Quenched free energy of a disordered antiferromagnetic Ising chain in a field

Ising spins ± sit on an infinite chain. A step adds a spin, with weight x if it differs from the last one, times u if it is +. Steps are independently of type A with x = 2 or B with x = 1, with probabilities 4/5 and 1/5, and u = 2 throughout. Bound γ = lim ⟨ln Z⟩/N = −βf per step.

Bounds are rounded outwards (lower ones down, upper ones up), and the gaps between them come from the printed numbers.

The state is the last spin, + or −. From the old state (row) to the new (column), the transfer matrices are A = [2 2; 4 1] and B = [2 1; 2 1].

By Jensen, averaging Z itself bounds γ from above: (4/5)A + (1/5)B = [10 9; 18 5]/5 has the characteristic polynomial 25λ² − 75λ − 112 and top eigenvalue (15 + √673)/10 ≈ 4.0942, so γ ≤ 1.4096. Multiplying each type's matrix by some c > 0 only adds ⟨ln c⟩ to γ, but can improve this annealed bound (Morita). Annealing shifts the types' frequencies to 0.854 and 0.146, and c = (2, 3) counters that. It gives [22 19; 38 11]/5, with eigenvalue (33 + √3009)/10 ≈ 8.7854, and subtracting (4/5) ln 2 + (1/5) ln 3 leaves γ ≤ 1.3989. Such weights on runs of 2, 3 and 4 steps give 1.3988071, 1.3988071 and 1.3988071. From below, ln Z is convex in the entries' logarithms, so each entry may be replaced by its geometric mean: [2 1.7411; 3.4822 1] has eigenvalue 4.0125, and γ ≥ 1.3894.

End the product of matrices with the column e = (1, 1), which doesn't change γ. A step M after the k steps W multiplies Z by a weighted mean of the ratios of WMe's components to We's, whatever came earlier. So the mean logarithms of the least and greatest ratio bound γ.
k = 0: Ae = (4, 5): 4 to 5; Be = (3, 3): 3. So (4/5) ln 4 + (1/5) ln 3 ≤ γ ≤ (4/5) ln 5 + (1/5) ln 3, or 1.328 ≤ γ ≤ 1.508.
k = 1: AAe = (18, 21): 21/5 to 9/2; ABe = (12, 15): 3; BAe = (13, 13): 13/3; BBe = (9, 9): 3. So (16/25) ln(21/5) + (1/5) ln 3 + (4/25) ln(13/3) ≤ γ ≤ (16/25) ln(9/2) + (1/5) ln 3 + (4/25) ln(13/3), or 1.372 ≤ γ ≤ 1.417.
k = 2: AAAe = (78, 93): 13/3 to 31/7; AABe = (54, 63): 3; ABAe = (52, 65): 13/3; ABBe = (36, 45): 3; BAAe = (57, 57): 57/13; BABe = (39, 39): 3; BBAe = (39, 39): 13/3; BBBe = (27, 27): 3. So 1.394 ≤ γ ≤ 1.406.
k = 3: AAAAe = (342, 405): 135/31 to 57/13; AAABe = (234, 279): 3; AABAe = (234, 273): 13/3; AABBe = (162, 189): 3; ABAAe = (228, 285): 57/13; ABABe = (156, 195): 3; ABBAe = (156, 195): 13/3; ABBBe = (108, 135): 3; BAAAe = (249, 249): 83/19; BAABe = (171, 171): 3; BABAe = (169, 169): 13/3; BABBe = (117, 117): 3; BBAAe = (171, 171): 57/13; BBABe = (117, 117): 3; BBBAe = (117, 117): 13/3; BBBBe = (81, 81): 3. So 1.3971 ≤ γ ≤ 1.4000.

Gaps are relative to the plain annealed bound's excess over the last row's midpoint, 0.0108.
k | sequences | γ ≥ | γ ≤ | gap | time
3 | 16 | 1.3971 | 1.4000 | 27% | <0.01 s
4 | 32 | 1.39852 | 1.39923 | 6.6% | <0.01 s
5 | 64 | 1.39870 | 1.39888 | 1.7% | <0.01 s
6 | 128 | 1.398789 | 1.398834 | 0.42% | <0.01 s
7 | 256 | 1.398800 | 1.398812 | 0.11% | <0.01 s
8 | 512 | 1.3988058 | 1.3988087 | 0.027% | <0.01 s
10 | 2,048 | 1.39880694 | 1.39880713 | 0.0018% | 0.01 s

The periodic chain AABAA = [648 378; 756 441] grows at 1.3986 per step, below γ. Long pure stretches, with eigenvalues (3 + √33)/2 and 3, give 1.4000, above γ.